Three strictly correlated electrons in a super-Gaussian cloud with a dome-shaped core

In continuous three-dimensional space, three electrons have a density ρ that is the sum of a part ∝ √(1 − r²/4) for r < 2, holding 2, and a part ∝ exp(−r³/27), holding 1. Pairs at distance d repel with w = 1/d. V is the least mean repulsion of any plan, a joint distribution of the 3 positions with density ρ.

Bounds on V and on integrals are rounded outwards (lower ones down, upper ones up), and percentages come from the printed numbers unless stated otherwise. The tangent's constant term is rounded down.

For a closed-form bound, project each position stereographically to a unit vector X in four dimensions, with r = 1.9 on the equator. Then 1/d = cc′/|X − X′| for c² = 3.8/(3.61 + r²). By its tangent in |X − X′|² near 1.7², 1/|X − X′| is at least 0.6787 + 0.2035 X·X′. The pair sums are squares of Σc and ΣcX less self-terms, and a mean square is at least the squared mean. With ∫ρc ≥ 2.282, ∫ρc² ≤ 1.801 and |∫ρcX| ≥ 0.49, this gives V ≥ ½[0.6787(2.282² − 1.801) + 0.2035(0.49² − 1.801)] ≥ 0.99.

Upper bounds. The mean number N(r) within r is 1, 2 at r = 1.36, 1.83. Cut ρ into 1200 thin shells of equal weight, deal them into 400 equally likely configurations, optimize each one's angles and rotate it at random. Placing electrons at N(r) = t, 1 + t, 2 + t for 0 < t < 1 gives V ≤ 1.03191, the zigzag t, 2 − t, 2 + t gives 1.01377, and annealing the deal gives 1.00075 (2 s).

Lower bounds. Suppose w ≥ g = u(r) + u(r′) + Σ_{l≤L} K_l(r, r′) P_l(cos θ) at all radii and mutual angles θ, where each kernel K_l is positive semidefinite. Summed over all pairs and self-pairs, its term is a sum of squared multipole moments, which average at least those of ρ (zero for l > 0). So V ≥ 2∫ρu + ½∬ρρK₀ − ½Σ∫ρK_l(r, r). A semidefinite program finds g in 18 radial splines, and interval arithmetic checks it everywhere, lowering it slightly where needed. Gaps to the best plan are relative to its repulsion:
L | unknowns | V ≥ | gap | time | g at r = r′ = 1.6
0 | 171 | 0.88897 | 11% | 4 s | 0.312
1 | 342 | 0.99960 | 0.11% | 4 s | 0.420 + 0.119 cos θ
2 | 513 | no gain | 0.11% | 5 s | 0.421 + 0.120 cos θ
3 | 684 | 0.99961 | 0.11% | 8 s | 0.420 + 0.119 cos θ
Terms of g under 0.0005 in size are left out.

So 0.99961 ≤ V ≤ 1.00075. What follows is uncertified. In the best plan, multipole fluctuations account for 5% of the unrounded gap (l = 0) and 6% (l = 1). The rest is any other l, w − g on the plan's pairs, and discretization.

The bound's derivative approximates the Kantorovich potential v = δV/δρ; a trap −v would balance the repulsion. The last three columns are averages over the best plan, for an electron at r and for the count within r:
r | N(r) | ρ | v − v(3.5) | r² × outward force | distance to nearest neighbour | count's variance
0.77 | 0.20 | 0.10 | 0.516 | 0.12 | 2.5 | 0.16
1.1 | 0.56 | 0.093 | 0.445 | 0.27 | 2.2 | 0.25
1.3 | 0.88 | 0.085 | 0.400 | 0.39 | 2.6 | 0.50
1.5 | 1.28 | 0.075 | 0.354 | 0.51 | 2.6 | 0.27
1.6 | 1.49 | 0.068 | 0.332 | 0.58 | 2.6 | 0.25
1.7 | 1.71 | 0.061 | 0.309 | 0.64 | 2.6 | 0.27
1.9 | 2.12 | 0.038 | 0.263 | 0.77 | 2.8 | 0.51
2.4 | 2.40 | 0.0053 | 0.166 | 1.06 | 2.7 | 0.33
3.5 | 2.80 | 0.0018 | 0 | 1.49 | 3.9 | 0.16

How closely the rounded series for g follow w at r = r′ = 1.6:
θ | w | L = 1 | L = 2 | L = 3
15° | 2.394 | 0.535 | 0.537 | 0.535
30° | 1.207 | 0.523 | 0.525 | 0.523
45° | 0.817 | 0.504 | 0.506 | 0.504
60° | 0.625 | 0.480 | 0.481 | 0.480
75° | 0.513 | 0.451 | 0.452 | 0.451
90° | 0.442 | 0.420 | 0.421 | 0.420
105° | 0.394 | 0.389 | 0.390 | 0.389
120° | 0.361 | 0.361 | 0.361 | 0.361
150° | 0.324 | 0.317 | 0.317 | 0.317
180° | 0.312 | 0.301 | 0.301 | 0.301

Each program's dual is a relaxed pair distribution. In any plan 3 + 2⟨Σ_{i<j} P_l(cos θ)⟩ is a mean square, but these distributions need to keep it nonnegative only for l ≤ L:
l | L = 1 | L = 2 | L = 3 | plan
1 | 0.1 | 0.1 | 0.1 | 0.1
2 | 2.4 | 2.4 | 2.4 | 2.4
3 | 5 | 5 | 5 | 5
4 | 1.9 | 1.9 | 1.9 | 2.3
5 | 2.8 | 2.8 | 2.8 | 2.4
6 | 4 | 4 | 4 | 4

Some of the plan's configurations, as radii and angles from the outermost, with their repulsion before rounding:
2.9 at 0°, 2.0 at 124°, 0.61 at 102°: repulsion 0.965
3.2 at 0°, 1.5 at 115°, 0.88 at 101°: repulsion 0.966
4.9 at 0°, 1.1 at 101°, 1.1 at 97°: repulsion 0.843
4.1 at 0°, 1.2 at 105°, 1.0 at 100°: repulsion 0.904
1.9 at 0°, 1.6 at 117°, 1.3 at 119°: repulsion 1.07